Ising triangular-lattice fragment of five spins with a mode that reaches one spin

With Pauli matrices X, Y, Z, and no cut-off on the quanta, whose energy is the unit,
H = h + a†a + gV(a + a†), g = 0.8,
h = 0.5(X₁ + X₂ + X₃ + X₄ + X₅) − 0.5(Z₁Z₂ + Z₂Z₃ + Z₂Z₅ + Z₃Z₄ + Z₃Z₅ + Z₄Z₅),
V = Z₄.
Enclose the lowest energy E.

Bounds are rounded outwards (lower ones down, upper ones up). Gaps come from the printed numbers.

h has the lowest level −3.646. With |A|² = A†A, dropping |a + gV|² leaves h − 0.64V² ≥ −4.286, where
V² = 1.
The bound ignores the commutators
C = [h, V] = −iY₄,
D = [V, C] = −2X₄,
C†C = 1.

Eigenstates have ⟨[H, Va]⟩ = ⟨(C − V)a − gV²⟩ = 0. Adding cg times this and its adjoint turns the square into |a + g(1 − c)V − gcC|², and leaves h − g²[(1 + c²)V² − c(1 − c)D + c²C†C]. Its lowest level, a lower bound on E for any c, is at least −4.258 at c = 0.05, −4.241 at 0.1, −4.235 at 0.15, −4.241 at 0.2 and −4.256 at 0.25 (near the best of eleven values tried, 10 ms in all). For c = 0.15 the operator is
h − 0.6544V² + 0.0816D − 0.0144C†C = −0.6688 + 0.5(X₁ + X₂ + X₃ + X₅) + 0.3368X₄ − 0.5(Z₁Z₂ + Z₂Z₃ + Z₂Z₅ + Z₃Z₄ + Z₃Z₅ + Z₄Z₅).

The adiabatic bound works with the coordinate q = (a + a†)/2 instead. The zero-point energy of an oscillator of frequency κ gives a†a ≥ (1 − κ²)q² − (1 − κ)/2, and what is left can be minimized at each q. The lowest level of h + 1.6qV is concave in q, so it lies above its chords, and its slope is at most 1.6 in size. At q = 0, ±0.2, …, ±1 it is at least −3.646, −3.895, −4.194, −4.501, −4.811, −5.124. With κ = 0.35 the worst piece is −3.559 − 1.565q + 0.8775q² − 0.325, at q ≈ 0.892, so E ≥ −4.582. A finer and wider grid gives −4.582 at κ = 0.35, and a coherent state at q = 0.8 gives E ≤ −4.170.

Ritz gives −4.027 with 1 quantum, −4.149 with 2, −4.1924 with 4 and −4.1939715 with 8. From below, E ≥ x if every 32×32 pivot Fₙ = h + n − x − (n + 1)g²VFₙ₊₁⁻¹V is positive, where a completed square shows Fₙ ≥ n/2 for large n. With that and Ritz at 16 quanta, E is in [−4.1939717, −4.1939716] (30 ms). Relative to the shift from h's level (≈ 0.548) the gaps are 17% (square), 7.5% (commutator) and 71% (adiabatic).

uncertified means | h | D
lowest level at c = 0 | −3.65 | 1.10
at c = 0.15 | −3.64 | 0.86
Ritz state, with ⟨a†a⟩ ≈ 0.56 | −3.58 | 0.58

As g varies, with the lower bounds on the left:
g | square | commutator (c) | adiabatic (κ) | E | coherent state
0.2 | −3.686 | −3.683 (0.2) | −3.796 (0.82) | [−3.678, −3.677] | −3.648
0.4 | −3.806 | −3.792 (0.15) | −4.012 (0.65) | [−3.775, −3.774] | −3.735
0.6 | −4.006 | −3.975 (0.15) | −4.270 (0.45) | [−3.944, −3.943] | −3.910
0.8 | −4.286 | −4.235 (0.15) | −4.582 (0.35) | [−4.194, −4.193] | −4.170
1.2 | −5.086 | −4.998 (0.1) | −5.405 (0.15) | [−4.955, −4.954] | −4.947
1.6 | −6.206 | −6.091 (0.1) | −6.531 (0.1) | [−6.058, −6.057] | −6.054